Choosing moments to bound the energy of an acyclic C₁₀H₁₂ hydrocarbon in the extended Hubbard model

The molecule is C₁₀H₁₂, with the SMILES C=CC(=C)C=C(C=C)C=C. Its 10 carbons, numbered in that order, have one π orbital each, and the nine bonds are 1–2–3–4, 5–6–7–8, 9–10, 3–5 and 6–9. The Hamiltonian is H = −Σ tᵢⱼhᵢⱼ + U Σ nᵢ↑nᵢ↓ + V Σ (nᵢ − 1)(nⱼ − 1), where hᵢⱼ = Σσ (c†ᵢσ cⱼσ + h.c.) hops along a bond. The hopping tᵢⱼ is 0.9 on 2–3, 3–5, 6–7 and 6–9, and 1.1 on the other bonds, with U = 3 and V = 1 on the bonds.

E₀ is the lowest energy of this finite lattice model with 10 π electrons. Which of 10 families of constraints raise a lower bound on it most?

Bounds are rounded outwards (lower ones down, upper ones up). Unless stated otherwise, gaps and percentages come from the printed numbers.

The Hückel levels are ±2.0754, ±1.6573, ±1.1000, ±0.8941 and ±0.4761, so 10 free electrons close a shell below a gap of 0.9522, at a total of −12.41. With the interaction, the best determinant found, which breaks spin symmetry with |n↑ − n↓| up to 0.48, gives E₀ ≤ −7.2192, and a Lanczos vector of spin 0 over 63,504 determinants gives E₀ ≤ −8.1963. Their difference, 0.9771, serves as the correlation energy.

A ground state makes the matrix ⟨A†B⟩ positive semidefinite for A, B in any list of operators, and has ⟨A†(Σnᵢ − 10)⟩ = 0, so the least ⟨H⟩ under these conditions is a lower bound. The first list has 1, cᵢσ, nᵢ, nᵢ↑nᵢ↓, cᵢ↑cᵢ↓, the spins Sᵢ and their adjoints. Averaging over spin rotations, particle–hole conjugation and the symmetry (7↔9, 8↔10) leaves 149 unknown moments, and the bound is −12.4058, which up to rounding is no better than dropping the interaction. No state has the optimal moments found. They make atom 2 empty, single and double with probabilities p₀ = 0.000, p₁ = 1.000 and p₂ = 0.000, for which Cauchy–Schwarz limits √(⟨h₁₂⟩² + ⟨h₂₃⟩²) to √(8p₁)(√p₀ + √p₂) = 0.00, yet they have √(1.869² + 0.700²) = 2.00.

At atom 3 the equations of motion are
  [c₃↑, H] = −0.9c₂↑ − 1.1c₄↑ − 0.9c₅↑ + 3n₃↓c₃↑ + φc₃↑,
  [n₃↓c₃↑, H] = 3n₃↓c₃↑ + φn₃↓c₃↑ − 0.9(n₃↓c₂↑ − S⁻₃c₂↓ + c†₂↓c₃↑c₃↓) − 1.1(n₃↓c₄↑ − S⁻₃c₄↓ + c†₄↓c₃↑c₃↓) − 0.9(n₃↓c₅↑ − S⁻₃c₅↓ + c†₅↓c₃↑c₃↓),
where φ = (n₂ − 1) + (n₄ − 1) + (n₅ − 1) is the potential of the other atoms.
They suggest some of these 10 candidates, each taken together with adjoints, spin-rotated images and i ↔ j:
- Hubbard operators: nᵢ↓cᵢ↑ on the 10 atoms
- bond hops: c†ᵢσ cⱼσ′ on the 9 bonds
- bond pairs: cᵢσ cⱼσ′ on the 9 bonds
- spin-dressed electrons: Sᶻᵢcⱼ↑ + S⁻ᵢcⱼ↓ on the 9 bonds
- charge-dressed electrons: nᵢcⱼ↑ on the 9 bonds
- assisted hops: Σσ (nᵢ,−σ − ½)c†ᵢσ cⱼσ on the 9 bonds
- distant spin dressings: Sᶻᵢcₖ↑ + S⁻ᵢcₖ↓ on the 10 pairs i, k two bonds apart
- distant pair dressings: c†ₖ↓cᵢ↑cᵢ↓ on the 10 pairs i, k two bonds apart
- three-site density matrices: ρ ⪰ 0 on the 10 connected triples
- stationarity conditions: ⟨[H, A†B]⟩ = 0, true of any eigenstate, for A and B of the form cᵢ↑ or nᵢ↓cᵢ↑

Each round tries every candidate left. The table gives the share of the remaining gap that it closes, and the best is kept. A row ends when its family is kept. We stop after six rounds. Figures for sets whose bounds aren't printed use unrounded values.

candidate | round 1 | round 2 | round 3 | round 4 | round 5 | round 6
Hubbard operators | 58% | 1% | 4% | 12% | 34%
bond hops | 93%
bond pairs | 41% | 9% | 1% | 1% | 3% | 0.2%
spin-dressed electrons | 0% | 8% | 30%
charge-dressed electrons | 62% | 4% | <0.1% | 19%
assisted hops | 41% | 11% | 11% | 14% | 17% | 9%
distant spin dressings | 0% | 0% | <0.1% | 6% | 16% | 19%
distant pair dressings | 0% | 0% | 0% | 5% | 10% | 9%
three-site density matrices | 82% | 31%
stationarity conditions | 0% | 0% | 3% | 1% | 3% | 8%

round | added | moments | largest block | seconds for the kept set | E₀ ≥ | gap/correlation energy
1 | bond hops | 283 | 16 | 0.2 | −8.5063 | 32%
2 | three-site density matrices | 526 | 16 | 0.9 | −8.4117 | 22%
3 | spin-dressed electrons | 588 | 22 | 0.9 | −8.3473 | 15%
4 | charge-dressed electrons | 712 | 36 | 1.1 | −8.3180 | 12%
5 | Hubbard operators | 795 | 44 | 1.3 | −8.2769 | 8.2%
6 | distant spin dressings | 1074 | 59 | 2.2 | −8.2616 | 6.7%

The spin-dressed electrons work together with the three-site density matrices: they raise the bound by 0.026 in round 2, but by 0.0644 in round 3. Once the bond hops are in, the gain from three-site density matrices falls from 3.434 to 0.0946. Leaving one family out of the final set multiplies its gap by 1.23 (bond hops), 1.62 (three-site density matrices), 1.64 (spin-dressed electrons), 1.89 (charge-dressed electrons), 1.57 (Hubbard operators) and 1.23 (distant spin dressings).

Here are some uncertified moments of the optima found, beside the symmetry-averaged trial state's. Some spin correlations are left out.

moment | round 1 | round 2 | round 6 | trial state
⟨n₁↑n₁↓⟩ | 0.145 | 0.151 | 0.149 | 0.149
⟨n₂↑n₂↓⟩ | 0.159 | 0.166 | 0.165 | 0.164
⟨n₃↑n₃↓⟩ | 0.172 | 0.174 | 0.180 | 0.180
⟨n₄↑n₄↓⟩ | 0.137 | 0.136 | 0.143 | 0.149
⟨n₅↑n₅↓⟩ | 0.157 | 0.147 | 0.166 | 0.168
⟨h₁₂⟩ | 1.677 | 1.696 | 1.731 | 1.742
⟨h₂₃⟩ | 0.709 | 0.687 | 0.603 | 0.583
⟨h₃₄⟩ | 1.558 | 1.557 | 1.589 | 1.634
⟨h₃₅⟩ | 0.834 | 0.802 | 0.702 | 0.643
⟨h₅₆⟩ | 1.486 | 1.499 | 1.535 | 1.568
⟨S₁·S₂⟩ | – | −0.455 | −0.475 | −0.479
⟨S₂·S₃⟩ | – | −0.101 | −0.067 | −0.061
⟨S₃·S₄⟩ | – | −0.411 | −0.406 | −0.422
⟨S₃·S₅⟩ | – | −0.154 | −0.093 | −0.073

The mean occupations per one-electron orbital, each rounded on its own, are:

level | round 1 | round 2 | round 6 | trial state
−2.0754 | 1.967 | 1.963 | 1.951 | 1.950
−1.6573 | 1.951 | 1.948 | 1.933 | 1.930
−1.1000 | 1.911 | 1.914 | 1.916 | 1.914
−0.8941 | 1.902 | 1.903 | 1.895 | 1.897
−0.4761 | 1.854 | 1.849 | 1.822 | 1.849
0.4761 | 0.146 | 0.151 | 0.178 | 0.151
0.8941 | 0.098 | 0.097 | 0.105 | 0.103
1.1000 | 0.089 | 0.086 | 0.084 | 0.086
1.6573 | 0.049 | 0.052 | 0.067 | 0.070
2.0754 | 0.033 | 0.037 | 0.049 | 0.050

With the multipliers checked in interval arithmetic, the families kept give −8.2616 ≤ E₀ ≤ −8.1963. For other values of V, here is the bracket with the first list and Hubbard operators, and the share of it that one more family closes.

V | 0 | 0.375 | 0.75 | 1.5 | 3
E₀ ≤ | −6.858 | −7.306 | −7.814 | −9.106 | −15.643
E₀ ≥ | −7.326 | −8.176 | −9.193 | −11.918 | −20.037
bond hops | 12% | 59% | 77% | 88% | 82%
bond pairs | 0% | 0% | 0% | 0% | 0%
spin-dressed electrons | 63% | 25% | 10% | 3% | 2%
charge-dressed electrons | 25% | 64% | 78% | 85% | 82%
assisted hops | 0% | 1% | 1% | 3% | 1%
distant spin dressings | 36% | 17% | 9% | 2% | 1%
distant pair dressings | 5% | 22% | 16% | 8% | 6%
three-site density matrices | 38% | 63% | 72% | 77% | 80%
stationarity conditions | 0% | 0% | 0% | 0% | 0%